Order of two Bloch levels at k = (1/2, 1/2, −1/2) in a base-centred monoclinic lattice with space group C2/c

A particle in the infinite continuum has H = −∇² + V, with

V = −0.8 C₁ − 0.3 C₂ − 0.4 C₃
C₁ = cos x cos y
C₂ = cos 2x
C₃ = sin(x + z) sin y

The coordinates are the phases bᵢ·r of the conventional cell's reciprocal basis, so ∇² = ∂x² + 0.5∂x∂z + 0.75∂y² + 2∂z², with energies in units of ħ²b₁²/2m. Reciprocal vectors G = (h, j, l) have integer entries with h + j even, and |G|² = h² + 0.5hl + 0.75j² + 2l².

At Bloch vector k = (1/2, 1/2, −1/2), sector A is even under (x, y, z) → (−x, −y, −z). Sector B is odd under (−x, −y, −z). Bound their lowest levels, E_A and E_B, and Δ = E_B − E_A.

Bounds are rounded outwards (lower ones down, upper ones up). Percentages and bounds on Δ come from the printed numbers.

Term by term V ≥ −(0.8×1 + 0.3×1 + 0.4×1) = −1.5, and subdividing the cell proves V ≥ v = −1.2.

Sector A has symmetrized waves of kinetic energy 0.8125, 1.0625, 2.3125, …, of which 14 are needed.

function | kinetic energy t | mean square
f₁ = cos(x/2 + y/2 − z/2) | 0.8125 | 1/2
f₂ = cos(x/2 + y/2 + z/2) | 1.0625 | 1/2
f₃ = cos(x/2 − 3y/2 − z/2) | 2.3125 | 1/2
f₄ = cos(3x/2 − y/2 − z/2) | 2.5625 | 1/2
f₅ = cos(x/2 − 3y/2 + z/2) | 2.5625 | 1/2
f₆ = cos(3x/2 − y/2 + z/2) | 3.3125 | 1/2
f₇ = cos(3x/2 + 3y/2 − z/2) | 4.0625 | 1/2
f₈ = cos(3x/2 + 3y/2 + z/2) | 4.8125 | 1/2
f₉ = cos(x/2 + y/2 + 3z/2) | 5.3125 | 1/2
f₁₀ = cos(5x/2 + y/2 − z/2) | 6.3125 | 1/2
f₁₁ = cos(x/2 − 3y/2 + 3z/2) | 6.8125 | 1/2
f₁₂ = cos(5x/2 + y/2 + z/2) | 7.5625 | 1/2
f₁₃ = cos(3x/2 − y/2 + 3z/2) | 8.0625 | 1/2
f₁₄ = cos(3x/2 + 3y/2 + 3z/2) | 9.5625 | 1/2

C₁f₁ = (1/4) f₂ + (1/4) f₄ + (1/4) f₅ + (1/4) f₇
C₂f₁ = (1/2) f₆ + (1/2) f₁₀
C₃f₁ = (1/4) f₆ − (1/4) f₈ − (1/4) f₉ + (1/4) f₁₁
Vf₁ = −0.2 f₂ − 0.2 f₄ − 0.2 f₅ − 0.25 f₆ − 0.2 f₇ + 0.1 f₈ + 0.1 f₉ − 0.15 f₁₀ − 0.1 f₁₁
C₁f₂ = (1/4) f₁ + (1/4) f₃ + (1/4) f₆ + (1/4) f₈
C₂f₂ = (1/2) f₄ + (1/2) f₁₂
C₃f₂ = −(1/4) f₂ + (1/4) f₅ + (1/4) f₁₃ − (1/4) f₁₄
Vf₂ = −0.2 f₁ + 0.1 f₂ − 0.2 f₃ − 0.15 f₄ − 0.1 f₅ − 0.2 f₆ − 0.2 f₈ − 0.15 f₁₂ − 0.1 f₁₃ + 0.1 f₁₄

So f₁ has energy θ = 0.8125, and squared couplings (after normalization) w₂ = 0.2² = 0.04, w₄ = 0.2² = 0.04, w₅ = 0.2² = 0.04, w₆ = 0.25² = 0.0625, w₇ = 0.2² = 0.04, w₈ = 0.1² = 0.01, w₉ = 0.1² = 0.01, w₁₀ = 0.15² = 0.0225 and w₁₁ = 0.1² = 0.01. Orthogonal to f₁ and f₂, H ≥ t + v ≥ 2.3125 − 1.2 = 1.1125. So E = 0.497 is a lower bound if the Schur complement of H − E on f₁ and f₂ is nonnegative. Each other function lowers that by at most the product of its couplings over t + v − E, which leaves 1/2 × [[a, b], [b, c]], with
a = 0.3155 − 0.08/0.8655 − 0.0625/1.6155 − 0.04/2.3655 − 0.01/3.1155 − 0.01/3.6155 − 0.0225/4.6155 − 0.01/5.1155 ≥ 0.1546
c = 0.6655 − 0.04/0.6155 − 0.0325/0.8655 − 0.04/1.6155 − 0.04/3.1155 − 0.0225/5.8655 − 0.01/6.3655 − 0.01/7.8655 ≥ 0.5186
|b| = |−0.2 − 0.05/0.8655 − 0.05/1.6155 + 0.02/3.1155| ≤ 0.2824
As a > 0 and ac ≥ b², E_A ≥ 0.497. From above, f₁ + u f₂ has energy (0.8125 − 0.4 u + 1.1625 u²)/(1 + u²), and u = 0.45 gives E_A ≤ 0.722.

Sector B starts at t = 0.8125, 1.0625, 2.3125, …, of which 14 are needed.

function | t | mean square
g₁ = sin(x/2 + y/2 − z/2) | 0.8125 | 1/2
g₂ = sin(x/2 + y/2 + z/2) | 1.0625 | 1/2
g₃ = sin(x/2 − 3y/2 − z/2) | 2.3125 | 1/2
g₄ = sin(3x/2 − y/2 − z/2) | 2.5625 | 1/2
g₅ = sin(x/2 − 3y/2 + z/2) | 2.5625 | 1/2
g₆ = sin(3x/2 − y/2 + z/2) | 3.3125 | 1/2
g₇ = sin(3x/2 + 3y/2 − z/2) | 4.0625 | 1/2
g₈ = sin(3x/2 + 3y/2 + z/2) | 4.8125 | 1/2
g₉ = sin(x/2 + y/2 + 3z/2) | 5.3125 | 1/2
g₁₀ = sin(5x/2 + y/2 − z/2) | 6.3125 | 1/2
g₁₁ = sin(x/2 − 3y/2 + 3z/2) | 6.8125 | 1/2
g₁₂ = sin(5x/2 + y/2 + z/2) | 7.5625 | 1/2
g₁₃ = sin(3x/2 − y/2 + 3z/2) | 8.0625 | 1/2
g₁₄ = sin(3x/2 + 3y/2 + 3z/2) | 9.5625 | 1/2

C₁g₁ = −(1/4) g₂ + (1/4) g₄ − (1/4) g₅ + (1/4) g₇
C₂g₁ = −(1/2) g₆ + (1/2) g₁₀
C₃g₁ = (1/4) g₆ − (1/4) g₈ + (1/4) g₉ − (1/4) g₁₁
Vg₁ = 0.2 g₂ − 0.2 g₄ + 0.2 g₅ + 0.05 g₆ − 0.2 g₇ + 0.1 g₈ − 0.1 g₉ − 0.15 g₁₀ + 0.1 g₁₁
C₁g₂ = −(1/4) g₁ − (1/4) g₃ + (1/4) g₆ + (1/4) g₈
C₂g₂ = −(1/2) g₄ + (1/2) g₁₂
C₃g₂ = (1/4) g₂ − (1/4) g₅ + (1/4) g₁₃ − (1/4) g₁₄
Vg₂ = 0.2 g₁ − 0.1 g₂ + 0.2 g₃ + 0.15 g₄ + 0.1 g₅ − 0.2 g₆ − 0.2 g₈ − 0.15 g₁₂ − 0.1 g₁₃ + 0.1 g₁₄

Here θ = 0.8125, and w₂ = 0.2² = 0.04, w₄ = 0.2² = 0.04, w₅ = 0.2² = 0.04, w₆ = 0.05² = 0.0025, w₇ = 0.2² = 0.04, w₈ = 0.1² = 0.01, w₉ = 0.1² = 0.01, w₁₀ = 0.15² = 0.0225 and w₁₁ = 0.1² = 0.01. Keeping g₁ and g₂, with E = 0.516 below 2.3125 − 1.2:
a = 0.2965 − 0.08/0.8465 − 0.0025/1.5965 − 0.04/2.3465 − 0.01/3.0965 − 0.01/3.5965 − 0.0225/4.5965 − 0.01/5.0965 ≥ 0.1705
c = 0.4465 − 0.04/0.5965 − 0.0325/0.8465 − 0.04/1.5965 − 0.04/3.0965 − 0.0225/5.8465 − 0.01/6.3465 − 0.01/7.8465 ≥ 0.2963
|b| = |0.2 + 0.01/0.8465 + 0.01/1.5965 + 0.02/3.0965| ≤ 0.2246
As a > 0 and ac ≥ b², E_B ≥ 0.516. From above, g₁ + u g₂ has energy (0.8125 + 0.4 u + 0.9625 u²)/(1 + u²), and u = −0.69 gives E_B ≤ 0.674.

So far −0.206 ≤ Δ ≤ 0.177, which leaves the order open. Now let P project on a sector's n functions of least kinetic energy, listed above or not. Ritz's upper bound ignores the rest. Schur's lower bound keeps the couplings to them, but lowers V to −1.2 among them. Aronszajn's lowers W = V + 1.2 ≥ 0 to WP(PWP)⁻¹PW, and also bounds the second level, which Temple's inequality needs.

sector | n | Ritz (upper) | Schur | Aronszajn | Temple | (upper − best lower)/splitting | time
A | 1 | 0.82 | −0.19 | −0.15 | no bound | 8153% | 4 ms
A | 3 | 0.72 | 0.50 | 0.53 | 0.08 | 1597% | 4 ms
A | 7 | 0.607 | 0.593 | 0.594 | 0.501 | 109% | 4 ms
A | 16 | 0.5986 | 0.5958 | 0.5959 | 0.5687 | 23% | 5 ms
A | 37 | 0.59636 | 0.59622 | 0.59622 | 0.59374 | 1.2% | 8 ms
A | 82 | 0.59623574 | 0.59623505 | 0.59623505 | 0.59621157 | 0.0058% | 19 ms
A | 183 | 0.59623509 | 0.59623508 | 0.59623508 | 0.59623507 | 8.4×10⁻⁵% | 61 ms
B | 1 | 0.82 | −0.19 | −0.15 | no bound | 8153% | 4 ms
B | 3 | 0.67 | 0.51 | 0.53 | −0.09 | 1177% | 4 ms
B | 7 | 0.605 | 0.578 | 0.579 | 0.366 | 219% | 5 ms
B | 16 | 0.5876 | 0.5837 | 0.5838 | 0.5337 | 32% | 5 ms
B | 37 | 0.584395 | 0.584332 | 0.584333 | 0.582613 | 0.52% | 8 ms
B | 82 | 0.58433820 | 0.58433737 | 0.58433738 | 0.58430017 | 0.0069% | 19 ms
B | 183 | 0.58433742 | 0.58433741 | 0.58433741 | 0.58433739 | 8.4×10⁻⁵% | 57 ms

Hence −0.01189768 ≤ Δ ≤ −0.01189766, and B is lower. Among all the levels at this k (uncertified), E_A is band 2 and E_B is band 1.

First-order perturbation theory gives Δ = 0, missing the splitting. Second order gives 0.8125 − 0.04/0.25 − 0.08/1.75 − 0.0625/2.5 − 0.04/3.25 − 0.01/4 − 0.01/4.5 − 0.0225/5.5 − 0.01/6 ≈ 0.5590 for A, which is provably too low, by about 313% of |Δ|. For B it gives 0.8125 − 0.04/0.25 − 0.08/1.75 − 0.0025/2.5 − 0.04/3.25 − 0.01/4 − 0.01/4.5 − 0.0225/5.5 − 0.01/6 ≈ 0.5830, which is provably too low, by about 11% of |Δ|.

Against E_A ≈ 0.59624, at n = 7 the Ritz value, 0.60643, is 0.01019 too high and the Schur bound, 0.59380, is 0.00244 too low. The omitted part of the state has mean kinetic energy 6.5 and mean potential −0.1 (uncertified), where the bound assumes −1.2. Giving every omitted function the least of their kinetic energies, 4.5625, makes the Schur bound 0.58451, which multiplies its error by 4.8. Using the floor −1.5 instead makes the Schur bound 0.59291, which multiplies its error by 1.4.